Particular solutions in a notched pentagon

The vertices are A(0, 0), B(4, 0), C(2, 1), D(2, 3) and E(0, 2), anticlockwise. Enclose the lowest eigenvalues of the continuum −∇² with hard walls.

Bounds are rounded outwards (lower ones down, upper ones up), and the relative error ε is rounded up.

In polar coordinates about a corner, with θ = 0 on the next side and continuous across the polygon, write [ν] = J_ν(2r) sin νθ. If ν is a multiple of 180°/angle, this vanishes on both adjacent sides. The sum u of the terms below solves −∇²u = 2²u exactly, and is fitted to be small on the walls. Every fit starts from an accurate finite-element estimate of the level.

corner | angle | terms | r, θ at (1, 1.2) | value there
A | 90° | −0.98[2] + 0.09[4] | 1.562, 50.2° | −0.4731
B | 26.57° | −2.27[6.776] | 3.231, 4.8° | −0.2447
C | 243.43° | 1.24[0.739] + 1.04[1.479] + 1.22[2.218] − 3.66[2.958] − 0.67[3.697] + 1.33[4.437] + 0.06[5.176] | 1.020, 78.7° | 1.5367
D | 63.43° | −2.44[2.838] − 2.18[5.675] | 2.059, 34.4° | −1.0202
E | 116.57° | 2.11[1.544] + 1.23[3.088] − 0.98[4.633] | 1.281, 51.3° | 1.2046

side | u at its midpoint, corner by corner | proved bound on its size along the side
AB | 0.211 − 0.220 = −0.009 | 0.024
BC | 0.1012 + 0.1239 − 0.2381 = −0.0130 | 0.018
CD | 0.1589 + 0.2209 − 0.3776 = 0.0022 | 0.015
DE | 0.0196 + 0.7409 − 0.7459 = 0.0146 | 0.016
EA | −0.7706 + 1.6079 − 0.8338 = 0.0035 | 0.0046

On the disc of radius 1 about (1, 1.2), the angular mean of u is 1.003 J₀(2r), whose square integrates to 1.003²π×1²(J₀² + J₁²), with J₀ = 0.224 and J₁ = 0.577 at the rim. So ‖u‖ ≥ 1.10. Then ε = (wall maximum)√area/‖u‖ ≤ 0.024√6/1.10 ≤ 0.054, and Moler–Payne puts a level between 2²/(1 ± ε), in [3.79, 4.23]. It is λ₁, since finite elements prove λ₂ ≥ 8.58. Longer sums, with the wavenumber refitted, give:

terms | relative error ε | lower | upper | time
16 | 0.043 | 3.85 | 4.21 | 0.2 s
24 | 0.0036 | 4.007 | 4.037 | 0.3 s
32 | 0.00084 | 4.0190 | 4.0259 | 0.3 s
40 | 0.00027 | 4.0213 | 4.0236 | 0.4 s
48 | 7.0×10⁻⁵ | 4.02217 | 4.02275 | 0.5 s

With one corner left out and all 32 terms placed at the others, ε is 0.36 without C (ν = 0.739), 0.013 without E (ν = 1.544), 0.00077 without B (ν = 6.776), 0.00068 without A (ν = 2) and 0.00066 without D (ν = 2.838).

Higher levels are enclosed in the same way, and numbered by finite-element bounds on their neighbours.

level | the one before ≤ | the next ≥ | ε, 48 terms | enclosure
2 | 4.03 | 10.5 | 9.6×10⁻⁵ | 8.6681 to 8.6698
3 | 8.67 | 14.7 | 0.00032 | 10.7482 to 10.7552
4 | 10.8 | 15.9 | 0.00017 | 15.0117 to 15.0169